Foreseeing from small pieces where a 2-RDM bound needs help: 6 electrons in 6 orbitals of germene

Germene (CH₄Ge, SMILES C=[GeH2]). Bond lengths in Å: C–Ge 1.80; C–H3 1.08; Ge–H5 1.50. We keep 6 electrons in 6 localized RHF/def2-SVP orbitals, and freeze the other 36. Filled in the mean field: 1 = σ(C–H3), 2 = σ(Ge–H5), 3 = π(C–Ge). Empty: 4 = π*(C–Ge), 5 = σ*(Ge–H5), 6 = σ*(C–H3).

H = Σ h_pq E_pq + ½ Σ (pq|rs)(E_pq E_rs − δ_qr E_ps), where E_pq = a_p†a_q + b_p†b_q, and a and b annihilate up and down electrons. Our bounds are for this finite model, defined by these rounded integrals, with h_pq = h_qp, (pq|rs) = (qp|rs) = (rs|pq) and all others zero. Repulsion integrals under 6 were replaced by their mean field. All energies are in millihartree.
h11 = −2432, h22 = −1981, h33 = −1834, h44 = −1663, h55 = −1352, h66 = −1530, h12 = −6, h13 = −4, h14 = 11, h15 = 23, h16 = −140, h23 = 17, h24 = −2, h25 = −15, h34 = −209, h35 = 27, h36 = −13, h45 = −28, h46 = −17, h56 = −31
(11|11) = 696, (11|22) = 186, (11|33) = 353, (11|44) = 343, (11|55) = 200, (11|66) = 638, (22|22) = 571, (22|33) = 238, (22|44) = 267, (22|55) = 488, (22|66) = 183, (33|33) = 369, (33|44) = 356, (33|55) = 255, (33|66) = 350, (44|44) = 367, (44|55) = 277, (44|66) = 342, (55|55) = 461, (55|66) = 198, (66|66) = 640
(13|13) = 19, (14|14) = 20, (16|16) = 151, (23|23) = 7, (24|24) = 16, (25|25) = 113, (34|34) = 111, (35|35) = 9, (36|36) = 13, (45|45) = 15, (46|46) = 16
(11|14) = −6, (11|15) = −23, (11|24) = 6, (11|25) = 20, (11|34) = 131, (11|36) = 10, (11|45) = −8, (11|56) = −9, (22|16) = 12, (22|24) = −14, (22|25) = −81, (22|34) = −52, (22|35) = −13, (22|45) = 14, (33|16) = 64, (33|24) = 7, (33|25) = 32, (33|34) = 60, (44|16) = 70, (44|24) = 7, (44|25) = 34, (44|34) = 45, (55|16) = 19, (55|24) = −10, (55|25) = −70, (55|34) = −45, (55|35) = −8, (55|45) = 10, (66|15) = −20, (66|16) = −7, (66|25) = 19, (66|34) = 130, (66|36) = 7, (66|45) = −8, (66|56) = −8
(13|14) = 19, (13|16) = 6, (13|34) = 6, (13|36) = 12, (13|46) = 14, (14|36) = 13, (14|46) = 16, (15|34) = −8, (16|25) = 6, (16|34) = 42, (16|56) = −6, (23|24) = −10, (23|34) = 8, (23|35) = 6, (23|45) = −9, (24|25) = 9, (24|35) = −7, (24|45) = 12, (25|34) = −7, (25|45) = −6, (34|45) = −8, (35|45) = −10, (36|46) = 13

We want to raise a lower bound on the energy E of the lowest singlet. In a large molecule, trying every condition would be too slow. Can small pieces of it, as in the method of increments, tell us which to add? The variational 2-RDM (two-electron reduced density matrix) lower bound, or bootstrap, is a semidefinite program. Its unknowns are the one- and two-body moments (expectation values), and it minimizes ⟨H⟩ under conditions that the true state meets. The moments that it finds, the minimizer, need not be those of any state. They can be taken real, and averaged over spin rotations. We start with the sum rules ⟨N⟩ = 6, ⟨E_pq N⟩ = 6⟨E_pq⟩ and ⟨S²⟩ = 0, and with ⟨O†O⟩ ≥ 0 for every O that removes two electrons (the P condition), adds two (Q) or moves one (G). At each step we try several further conditions, and keep the cheapest that gains at least nine tenths as much as the best.

For orbital 1, say, α1 = a1†a1, β1 = b1†b1, α1′ = 1 − α1, n1 = E11, m1 = 2 − n1, S1 is its spin, and s1 and d1 project on single and double occupation. A configuration lists the number of electrons in each orbital. The upper bound comes from a trial state, here the lowest singlet eigenvector, at −7858.349. Its main configurations, with their weights rounded down, are 222000 91.8%, 220200 6.1%, 202020 0.73%, 022002 0.66%, 121101 0.24%, 211110 0.06%. Numbers are computed in floating point unless they are called proved. Proved bounds are rounded outwards. Unproved energies and gains can be off by 1 in their last digit, as we round them so that they add up. Working uses the printed numbers, an expectation value given without working uses the unrounded moments, and a 0 may be a small number rounded.

We group each empty orbital with the filled one with which it has the largest exchange integral (pq|pq), which gives {1,6}, {2,5} and {3,4}. A piece is a few of these groups, with the other orbitals frozen at their mean-field occupations. P, Q and G are exact for two electrons or two holes, so the error starts with pairs of groups. We compare them with the lowest singlet of each such piece that has two to four empty orbitals.
piece | filled orbitals | largest integral that excites both | gap
{1,2,5,6} | σ(C–H3) and σ(Ge–H5) | (16|25) = 6 | 0.004
{1,3,4,6} | σ(C–H3) and π(C–Ge) | (16|34) = 42 | 1.505
{2,3,4,5} | σ(Ge–H5) and π(C–Ge) | (24|35) = −7 | 0.724
If these errors simply added, the whole bound's would be 2.233.

Step 1. P, Q and G give −7861.379, which leaves a gap of 3.030. We show a few of the moments, rounded, in units of 10⁻⁵. We mostly pick ones that differ a lot from the trial state's, or that a test below depends on.
moment | meaning | trial state | minimizer
d6 | σ*(C–H3) doubly occupied | 730 | 919
m1n6 | holes in σ(C–H3) times electrons in σ*(C–H3) | 3160 | 3739
m2n6 | holes in σ(Ge–H5) times electrons in σ*(C–H3) | 36 | 1020
m3n6 | holes in π(C–Ge) times electrons in σ*(C–H3) | 483 | 1441
n5n6 | electrons in σ*(Ge–H5) times electrons in σ*(C–H3) | 35 | 1009
S3·S6 | spin correlation of π(C–Ge) and σ*(C–H3) | 44 | 97
E61² | a pair from σ(C–H3) to σ*(C–H3) | −16968 | −18196
Against the trial state, the minimizer changes the terms of H that move no electrons by +3.27. Among the others, it saves most on moving a pair from σ(C–H3) to σ*(C–H3) (−1.85), then two electrons from σ(C–H3) and π(C–Ge) to π*(C–Ge) and σ*(Ge–H5) (−1.11), then two electrons from σ(C–H3) and π(C–Ge) to π*(C–Ge) and σ*(C–H3) (−0.90).
With K = n4 + n5 + n6 electrons excited, ⟨K(K − 1)⟩/⟨K⟩ would be 1 for double excitations alone. It is 1.05 in the trial state and 1.39 in the minimizer, whose excitations come in larger bunches.

To find the numbered tests, we scan thousands of simple inequalities at the minimizer, and pick a few that it breaks, favouring short ones with a large estimated gain.

(1) W = S4·S6 − 2 S3·S6 vanishes unless σ*(C–H3) has an unpaired electron. If only orbital 4 has one too, W ≥ −¾, and if only 3 has, W ≥ −½. If both have, W is −¼ in the quartet and ¼ ± ½√7 in the doublets. So, rounding down, W ≥ −(9/8) s6.
⟨(9/8) s6 + S4·S6 − 2 S3·S6⟩ = (9/8)(90) + (−82) − 2(97) ≈ −175, which is impossible. The trial state gives 32.

Erdahl's T1 condition is ⟨O†O + OO†⟩ ≥ 0 for any sum O of products of three annihilators. The three-body terms cancel.
(2) This tests the amplitude for moving two electrons from σ(C–H3) and π*(C–Ge) to π(C–Ge) and σ*(C–H3) with the T1 operators u = a1b3a6, v = a3b3a4 and w = a1b1a4, writing (u,v) for ⟨u†v + vu†⟩.
(u,u) = ⟨α1β3α6 + α1′β3′α6′⟩ = ⟨α6 + α1′β3′ − α1′α6 − β3′α6⟩ = 964 + 335 − 955 − 393 = −49, which is already impossible
(v,v) = ⟨α3β3α4 + α3′β3′α4′⟩ = ⟨α4 + α3′β3′ − α3′α4 − β3′α4⟩ = 6619 + 6462 − 6596 − 6488 = −3, which is already impossible
(w,w) = ⟨α1β1α4 + α1′β1′α4′⟩ = ⟨α4 + α1′β1′ − α1′α4 − β1′α4⟩ = 6619 + 908 − 275 − 320 = 6932
(u,v) = ⟨a1†a6†a4a3⟩ = −3
(u,w) = ⟨a6†b3†b1a4⟩ = −930
(v,w) = ⟨a3†b3†b1a1⟩ = 503
For O = 5u − 2v + w, (O,O) = 25(−49) + 4(−3) + 6932 − 20(−3) + 10(−930) − 4(503) = −5557, which is impossible. The trial state gives 2003.

T2 is like T1, but for products of a creator followed by two annihilators. Braces limit O to some orbitals. Doublet or quartet limits O to that spin. We can ask that a few orbitals have a positive reduced density matrix, with only the electron numbers and spins that the other orbitals can complete. Its higher moments are new unknowns, shared with any other condition on those orbitals.
A condition's cost is its number of Lagrange multipliers: one for an equation or inequality, and r(r + 1)/2 for each spin block with r rows, which makes 2034 for P, Q and G. Its gain is the rise in the bound when we add it and solve again. Its gain in its piece is defined in the same way, for the piece made of its own orbitals, with the conditions kept so far that lie there.
condition | cost | gain in its piece | gain
T1 on {1,2,5,6} | 220 | 0.002 | 0.294
T1 on {1,3,4,6} | 220 | 1.450 | 1.327
T1 on {2,3,4,5} | 220 | 0.717 | 0.830
quartet T2 on {1,3,4,6} | 300 | 1.450 | 1.311
density matrix of {1,2,5,6} | 860 | 0.004 | 0.808
density matrix of {2,3,4,5} | 860 | 0.724 | 0.883
We keep T1 on {1,3,4,6}, and the gap falls to 1.703.

Step 2. The unit is now 10⁻⁴.
moment | meaning | trial state | minimizer
m1n5 | holes in σ(C–H3) times electrons in σ*(Ge–H5) | 4 | 91
m3n5 | holes in π(C–Ge) times electrons in σ*(Ge–H5) | 34 | 124
n5n6 | electrons in σ*(Ge–H5) times electrons in σ*(C–H3) | 4 | 88
E32² | a pair from σ(Ge–H5) to π(C–Ge) | 60 | 150
E51E43 | electrons from σ(C–H3) to σ*(Ge–H5) and from π(C–Ge) to π*(C–Ge) | 160 | 764
⟨K(K − 1)⟩/⟨K⟩ is 1.30, against 1.05 in the trial state.

The negative eigenvalues of the whole T1 matrix, over spin orbitals, add up to −733 in those units, with most weight on products of the orbitals 245 (11%), 235 (10%), 125 (10%) and 136 (8%). Those of T2 add up to −3412, led by 4†25 (5%), 3†25 (4%), 4†34 (4%) and 5†45 (3%).

(3) This tests the amplitude for moving two electrons from σ(Ge–H5) and π*(C–Ge) to π(C–Ge) and σ*(Ge–H5) with the T1 operators u = a2b3a5, v = a3b3a4 and w = a2b2a4.
(u,u) = ⟨α2β3α5 + α2′β3′α5′⟩ = ⟨α5 + α2′β3′ − α2′α5 − β3′α5⟩ = 93 + 31 − 91 − 30 = 3
(v,v) = ⟨α3β3α4 + α3′β3′α4′⟩ = ⟨α4 + α3′β3′ − α3′α4 − β3′α4⟩ = 657 + 633 − 648 − 639 = 3
(w,w) = ⟨α2β2α4 + α2′β2′α4′⟩ = ⟨α4 + α2′β2′ − α2′α4 − β2′α4⟩ = 657 + 92 − 32 − 32 = 685
(u,v) = ⟨a2†a5†a4a3⟩ = 1
(u,w) = ⟨a5†b3†b2a4⟩ = 75
(v,w) = ⟨a3†b3†b2a2⟩ = 75
For O = 6u + 5v − w, (O,O) = 36(3) + 25(3) + 685 + 60(1) − 12(75) − 10(75) = −722, which is impossible. The trial state gives 213.

T2′ extends T2 by letting each of its two squares add its own single annihilators, on any of the same orbitals, to O.
condition | cost | gain in its piece | gain
T1 on {1,2,5,6} | 220 | 0.002 | 0.175
T1 on {2,3,4,5} | 220 | 0.717 | 0.612
quartet T2 on {1,2,5,6} | 300 | 0.002 | 0.096
quartet T2 on {1,3,4,6} | 300 | 0.000 | 0.026
density matrix of {2,3,4,5} | 860 | 0.724 | 0.838
T2′ on {1,3,4,6} | 2928 | 0.049 | 0.034
The last addition has cut the gain of quartet T2 on {1,3,4,6} from 1.311 to 0.026. We keep the density matrix of {2,3,4,5}, and the gap falls to 0.865.

Step 3.
moment | meaning | trial state | minimizer
m1n4 | holes in σ(C–H3) times electrons in π*(C–Ge) | 52 | 77
m1n5 | holes in σ(C–H3) times electrons in σ*(Ge–H5) | 4 | 78
m1n6 | holes in σ(C–H3) times electrons in σ*(C–H3) | 316 | 326
n5n6 | electrons in σ*(Ge–H5) times electrons in σ*(C–H3) | 4 | 77
E51E43 | electrons from σ(C–H3) to σ*(Ge–H5) and from π(C–Ge) to π*(C–Ge) | 160 | 711

(4) This tests the amplitude for moving two electrons from σ(C–H3) and π*(C–Ge) to π(C–Ge) and σ*(Ge–H5) with the T1 operators u = a1a4a6 and v = a3a5a6.
(u,u) = ⟨α1α4α6 + α1′α4′α6′⟩ = ⟨α1′ − α1′α4 − α1′α6 + α4α6⟩ = 90 − 18 − 84 + 12 = 0
(v,v) = ⟨α3α5α6 + α3′α5′α6′⟩ = ⟨α3′ − α3′α5 − α3′α6 + α5α6⟩ = 655 − 13 − 18 + 20 = 644
(u,v) = ⟨a3†a5†a4a1⟩ = 43
For O = 20u − v, (O,O) = 400(0) + 644 − 40(43) = −1076, which is impossible. The trial state gives 359.

condition | cost | gain in its piece | gain
T1 on {2,3,4,5} | 220 | 0.000 | 0.000
quartet T2 on {1,2,5,6} | 300 | 0.002 | 0.075
density matrix of {1,2,5,6} | 860 | 0.004 | 0.441
density matrix of {1,3,4,6} | 860 | 0.055 | 0.051
T2′ on {1,3,4,6} | 2928 | 0.049 | 0.028
We keep the density matrix of {1,2,5,6}, and the gap falls to 0.424.

At two of the three steps, a condition with the largest gain in its piece also gained most in the whole. But at one of those steps it shared that largest gain with one that did worse in the whole. These three additions cost 1940. Leaving out each addition in turn would lose 1.145, 0.720 and 0.441. For comparison, P, Q and G would leave 0.277 with all of T1 at a cost of 2695, or 0.026 with all of T2′ at a cost of 30201.

For the conditions that we kept, the Lagrange multipliers write H as a constant plus terms with nonnegative expectation values (a sum-of-squares certificate, too long to print). Rounding them and the trial state, checking in exact arithmetic and rounding the result outwards proves −7858.774 ≤ E ≤ −7858.348.
Evaluating the certificate in the trial state shows where the remaining gap is, rounded so as to add up: 0.008 in P, 0.026 in Q, 0.252 in G, 0.052 in T1 on {1,3,4,6}, 0.030 in the density matrix of {2,3,4,5} and 0.056 in the density matrix of {1,2,5,6}.